7 repelling beads joined by 8 springs

Classical beads a to g move in a plane. Each of the springs ab, ac, bc, cd, ce, cf, cg, de has the energy r²/2, and each of the 21 pairs of beads adds −ln r, r being their distance. Springs can cross. Enclose the lowest energy E₀.

Bounds are rounded outwards (lower ones down, upper ones up), the best c down, and energies in other dimensions up. Unless stated otherwise, gaps come from the printed bounds.

For any w > 0, −ln r ≥ m(w) − wr²/2 with m = (1 + ln w)/2, and equality at w = 1/r². Giving each pair a weight w leaves Σ m(w) plus a quadratic form in the positions, with the matrix Ω = L − L(w), where L is the springs' graph Laplacian and L(w) that of the weights. So Ω ⪰ 0 proves E₀ ≥ Σ m(w).

Equal weights. The degrees are 2, 2, 6, 2, 2, 1, 1, and det(λ − L) = λ(λ − 1)³(λ − 3)²(λ − 7). Its lowest nonzero root, 1, must cover the eigenvalue 7w of L(w), so w = 0.1428 (rounded down) and E₀ ≥ −9.94.

Paths. There are 8, 13 pairs at graph distances D = 1, 2. Try w = c/D². By Cauchy–Schwarz a pair's r² is at most D times the sum of r² along a shortest path, so it loads each spring there by c/D, shared equally among such paths. The loads, divided by c, are
cf cg: 1 + 5/2 = 3.5
ac bc cd ce: 1 + 4/2 = 3
ab de: 1
Loads up to 1 keep Ω ⪰ 0, so c ≈ 0.2857. The unrounded c gives m ≈ −0.1264, −0.8195 and E₀ ≥ −11.67. Testing Ω directly allows c = 0.4, for −8.14.

Free weights. E is convex in the Gram matrix of the beads, so its minimum in 6 dimensions is easy to find, and its unrounded distances give the best w, here rounded down.
pairs | D | r | w | m | r in 2D
ab de | 1 | 0.950 | 1.1 | 0.5477 | 0.89
ac bc cd ce | 1 | 1.722 | 0.337 | −0.0438 | 1.73
cf cg | 1 | 1.914 | 0.272 | −0.1510 | 1.93
ad ae bd be | 2 | 3.057 | 0.107 | −0.6175 | 3.34–3.46
af ag bf bg df dg ef eg | 2 | 2.919 | 0.117 | −0.5728 | 2.24–2.91
fg | 2 | 2.787 | 0.128 | −0.5279 | 3.87
Ω has the diagonal 0.115, 0.115, 4.108, 0.115, 0.115, 0.132, 0.132, and exact elimination finds only the positive pivots 0.115, 0.03, 0.02, 0.008, 0.002, 0.002. So E₀ ≥ −6.97. Weights of 14 digits (<0.01 s) give −6.94, and with the best of 150 descents in 2D,
−6.94 ≤ E₀ ≤ −6.50.

Relative to the spring energy, which the virial theorem fixes at 10.5, the gap is 33% with equal weights, 49% with paths, 16% with the best c and 4.2% with free weights. The relaxed optimum spans 5 dimensions (numerically), with Σx² = 8.89, 5.51, 3.88, 0.452, 0.452 along its principal axes. The trial has Σx² = 11.2, 8.27. Of the gap, from unrounded values, under 0.1% is the quadratic form Ω, and the tangents lose over 99.9%, led by the rows of af (55.2%), fg (31.3%) and ad (11.4%). The best energies found in 1D (−2.99) and in 3D (−6.88) obey the same bound.